Sharing the kinetic energy among the terms of the potential −0.5/r^(3/2) − 1/r + 2 ln r + r² in four dimensions

In the continuum in four dimensions, H = −∇² + V(r) (ħ = 1, mass ½), with V(r) = −0.5/r^(3/2) − 1/r + 2 ln r + r². Bound the lowest level E for ℓ = 0, ℓ = 2 and ℓ = 4 by splitting H into four one-term problems. Errors, in brackets, are relative to the kinetic energy.

Bounds are rounded outwards (lower ones down, upper ones up), and the scaled levels ε are rounded down. Errors come from the printed numbers.

Give each term a share x of T = −∇². The lowest level of a sum is at least the sum of the lowest levels, which by scaling are 0.0625ε/x³ for −0.5/r^(3/2), ε/x for −1/r, 2[ε − ½ ln(2/x)] for 2 ln r and √x ε for r². Each ε is the level for coefficients of unit size. It depends on λ, where the centrifugal term is (λ² − ¼)/r². For −1/r, ε = −1/(1 + 2λ)². For r², ε = 2 + 2λ. Validated node counts bound ε from below in the other cases. The best shares make ⟨T⟩ equal in the pieces' own ground states. Next, λ²/r² can have its own shares y, so that a piece's kinetic part is proportional to x(−d²/dr² − 1/(4r²)) + yλ²/r², and its own λ is λ√(y/x). The best y make the pieces agree on ⟨1/r²⟩ too. Moments are uncertified, as is a piece's slack, which is its energy in the true state minus its lowest level. Errors are measured from the middle of the true level's interval.

For ℓ = 0, λ = 1, and the true level has 2.53748 < E < 2.53749, ⟨T⟩ ≈ 3.38 and ⟨1/r²⟩ ≈ 1.97. With ε = −0.0178006, −1/9, 1.38618 and 4, equal shares give −0.071 − 0.444 + 0.693 + 2.000, or E ≥ 2.17 (11%), and ⟨T⟩ ≈ 0.854, 1.78, 4.00 and 4.00. Shares 0.177, 0.181, 0.295 and 0.347 give −0.2006 − 0.6139 + 0.8584 + 2.3563, or E ≥ 2.40 (4.1%), with ⟨T⟩ ≈ 3.40, 3.39, 3.39 and 3.40, and ⟨1/r²⟩ ≈ 2.54, 2.26, 1.97 and 1.70. With both kinds of share:
term | x | y | own λ | ε | level | ⟨1/r²⟩ | share of slack
−0.5/r^(3/2) | 0.058 | 0.239 | 2.0299 | −0.000582351 | −0.1865 | 2.00 | 24%
−1/r | 0.12 | 0.222 | 1.3601 | −0.0722513 | −0.6021 | 1.98 | 26%
2 ln r | 0.31 | 0.287 | 0.96219 | 1.364 | 0.8637 | 1.99 | 11%
r² | 0.512 | 0.252 | 0.70156 | 3.40312 | 2.4351 | 1.99 | 39%
This sums to E ≥ 2.510 (0.81%), so y removes 80% of the error. The radial function exp(−½(r/b)²) has ⟨H⟩ ≈ 2/b² − 0.453201/b^(3/2) − 0.886227/b + 0.422784 + 2 ln b + 2b². At b = 0.781 that is 3.2789 − 0.6566 − 1.1347 − 0.0716 + 1.2199, so E ≤ 2.636 (2.9%). The radial function exp(−½(r/b)^1.5) has ⟨H⟩ ≈ 1.038641/b² − 0.3/b^(3/2) − 0.664639/b + 1.04235 + 2 ln b + 3.98784b². At b = 0.555 that is 3.37194 − 0.72557 − 1.19755 − 0.13522 + 1.22835, so E ≤ 2.5420 (0.13%).

For ℓ = 2, λ = 3, and the true level has 8.345261 < E < 8.345262, ⟨T⟩ ≈ 4.82 and ⟨1/r²⟩ ≈ 0.413. With ε = −0.0000746152, −1/49, 2.15784 and 8, equal shares give −0.0003 − 0.082 + 2.236 + 4.000, or E ≥ 6.15 (46%), and ⟨T⟩ ≈ 0.00358, 0.327, 4.00 and 8.00. Shares 0.0413, 0.065, 0.207 and 0.6867 give −0.0662 − 0.3140 + 2.0475 + 6.6294, or E ≥ 8.296 (1.0%), with ⟨T⟩ ≈ 4.81, 4.83, 4.83 and 4.83, and ⟨1/r²⟩ ≈ 0.479, 0.460, 0.433 and 0.402. With both kinds of share:
term | x | y | own λ | ε | level | ⟨1/r²⟩
−0.5/r^(3/2) | 0.0075 | 0.048 | 7.5895 | −0.000000420442 | −0.06229 | 0.413
−1/r | 0.024 | 0.0755 | 5.3209 | −0.00737824 | −0.30743 | 0.414
2 ln r | 0.15 | 0.225 | 3.6742 | 2.32465 | 2.05903 | 0.414
r² | 0.8185 | 0.6515 | 2.6765 | 7.35302 | 6.65235 | 0.413
This sums to E ≥ 8.3416 (0.076%), so y removes 93% of the error. The radial function r² exp(−½(r/b)^1.8) has ⟨H⟩ ≈ 3.0174571/b² − 0.1747239/b^(3/2) − 0.4852936/b + 1.52773 + 2 ln b + 5.315691b². At b = 0.791 that is 4.822677 − 0.248363 − 0.613519 + 1.058815 + 3.325927, so E ≤ 8.34554 (0.0058%).

For ℓ = 4, λ = 5, and the true level has 13.044559 < E < 13.044560, ⟨T⟩ ≈ 6.72 and ⟨1/r²⟩ ≈ 0.226. With ε = −0.00000449113, −1/121, 2.58871 and 12, equal shares give −0.00002 − 0.033 + 3.098 + 6.000, or E ≥ 9.06 (59%), and ⟨T⟩ ≈ 0.000216, 0.132, 4.00 and 12.0. Shares 0.0188, 0.0351, 0.149 and 0.7971 give −0.0422 − 0.2355 + 2.5805 + 10.7137, or E ≥ 13.016 (0.42%), with ⟨T⟩ ≈ 6.74, 6.71, 6.71 and 6.72, and ⟨1/r²⟩ ≈ 0.252, 0.244, 0.235 and 0.224. With both kinds of share:
term | x | y | own λ | ε | level | ⟨1/r²⟩
−0.5/r^(3/2) | 0.003 | 0.0208 | 13.166 | −0.0000000172822 | −0.04001 | 0.225
−1/r | 0.011 | 0.0389 | 9.4026 | −0.00254942 | −0.23177 | 0.226
2 ln r | 0.092 | 0.16 | 6.5938 | 2.83483 | 2.59055 | 0.226
r² | 0.894 | 0.7803 | 4.6712 | 11.3424 | 10.72442 | 0.226
This sums to E ≥ 13.0431 (0.022%), so y removes 95% of the error. The radial function r⁴ exp(−½(r/b)^1.9) has ⟨H⟩ ≈ 5.1531583/b² − 0.1315976/b^(3/2) − 0.40544903/b + 1.8545286 + 2 ln b + 6.9888419b². At b = 0.876 that is 6.7152977 − 0.1605062 − 0.4628414 + 1.5897502 + 5.3630695, so E ≤ 13.04477 (0.0031%).